Ising triangular-lattice fragment of five spins with a mode that stretches two bonds

With Pauli matrices X, Y, Z, and no cut-off on the quanta, whose energy is the unit,
H = h + a†a + gV(a + a†), g = 0.6,
h = 0.5(X₁ + X₂ + X₃ + X₄ + X₅) − 0.5(Z₁Z₂ + Z₂Z₃ + Z₂Z₅ + Z₃Z₄ + Z₃Z₅ + Z₄Z₅),
V = Z₂Z₅ + Z₃Z₄.
Enclose the lowest energy E.

Bounds are rounded outwards (lower ones down, upper ones up). Gaps come from the printed numbers.

h has the lowest level −3.646. With |A|² = A†A, dropping |a + gV|² leaves h − 0.36V² ≥ −4.927, where
V² = 2 + 2Z₂Z₃Z₄Z₅.
The bound ignores the commutators
C = [h, V] = −i(Y₂Z₅ + Z₂Y₅ + Y₃Z₄ + Z₃Y₄),
D = [V, C] = −2(X₂ + X₃ + X₄ + X₅),
C†C = 4 + 2(X₂X₅ + X₃X₄) + 2(Y₂Y₃Z₄Z₅ + Y₂Z₃Y₄Z₅ + Z₂Y₃Z₄Y₅ + Z₂Z₃Y₄Y₅).

Eigenstates have ⟨[H, Va]⟩ = ⟨(C − V)a − gV²⟩ = 0. Adding cg times this and its adjoint turns the square into |a + g(1 − c)V − gcC|², and leaves h − g²[(1 + c²)V² − c(1 − c)D + c²C†C]. Its lowest level, a lower bound on E for any c, is at least −4.904 at c = 0.03, −4.894 at 0.05, −4.882 at 0.1, −4.892 at 0.15 and −4.923 at 0.2 (near the best of eleven values tried, 9 ms in all). For c = 0.1 the operator is
h − 0.3636V² + 0.0324D − 0.0036C†C = −0.7416 + 0.5X₁ + 0.4352(X₂ + X₃ + X₄ + X₅) − 0.5(Z₁Z₂ + Z₂Z₃ + Z₂Z₅ + Z₃Z₄ + Z₃Z₅ + Z₄Z₅) − 0.0072(X₂X₅ + X₃X₄) − 0.0072(Y₂Y₃Z₄Z₅ + Y₂Z₃Y₄Z₅ + Z₂Y₃Z₄Y₅ + Z₂Z₃Y₄Y₅) − 0.7272Z₂Z₃Z₄Z₅.

The adiabatic bound works with the coordinate q = (a + a†)/2 instead. The zero-point energy of an oscillator of frequency κ gives a†a ≥ (1 − κ²)q² − (1 − κ)/2, and what is left can be minimized at each q. The lowest level of h + 1.2qV is concave in q, so it lies above its chords, and its slope is at most 2.4 in size. At q = −1.4, −1.2, …, 1.4 it is at least −6.742, −6.278, −5.818, −5.362, −4.913, −4.472, −4.047, −3.646, −3.292, −3.029, −2.931, −3.031, −3.278, −3.611, −3.992. With κ = 0.2 the worst piece is −3.494 + 2.32q + 0.96q² − 0.4, at q ≈ −1.208, so E ≥ −5.296. A finer and wider grid gives −5.296 at κ = 0.2, and a coherent state at q = −1.15 gives E ≤ −4.839.

Ritz gives −4.306 with 1 quantum, −4.612 with 2, −4.818 with 4 and −4.850719 with 8. From below, E ≥ x if every 32×32 pivot Fₙ = h + n − x − (n + 1)g²VFₙ₊₁⁻¹V is positive, where a completed square shows Fₙ ≥ n/2 for large n. With that and Ritz at 21 quanta, E is in [−4.8508055, −4.8508054] (50 ms). Relative to the shift from h's level (≈ 1.20) the gaps are 6.3% (square), 2.6% (commutator) and 37% (adiabatic).

uncertified means | h | V² | D | C†C
lowest level at c = 0 | −3.59 | 3.71 | 2.47 | 4.33
at c = 0.1 | −3.56 | 3.78 | 2.06 | 4.31
Ritz state, with ⟨a†a⟩ ≈ 1.3 | −3.52 | 3.83 | 1.74 | 4.52

As g varies, with the lower bounds on the left:
g | square | commutator (c) | adiabatic (κ) | E | coherent state
0.15 | −3.722 | −3.716 (0.15) | −3.912 (0.75) | [−3.710, −3.709] | −3.704
0.3 | −3.953 | −3.933 (0.15) | −4.247 (0.5) | [−3.915, −3.914] | −3.901
0.45 | −4.351 | −4.317 (0.1) | −4.694 (0.3) | [−4.288, −4.287] | −4.273
0.6 | −4.927 | −4.882 (0.1) | −5.296 (0.2) | [−4.851, −4.850] | −4.839
0.9 | −6.636 | −6.595 (0.05) | −7.043 (0.1) | [−6.566, −6.565] | −6.559
1.2 | −9.096 | −9.062 (0.05) | −9.529 (0.05) | [−9.042, −9.041] | −9.038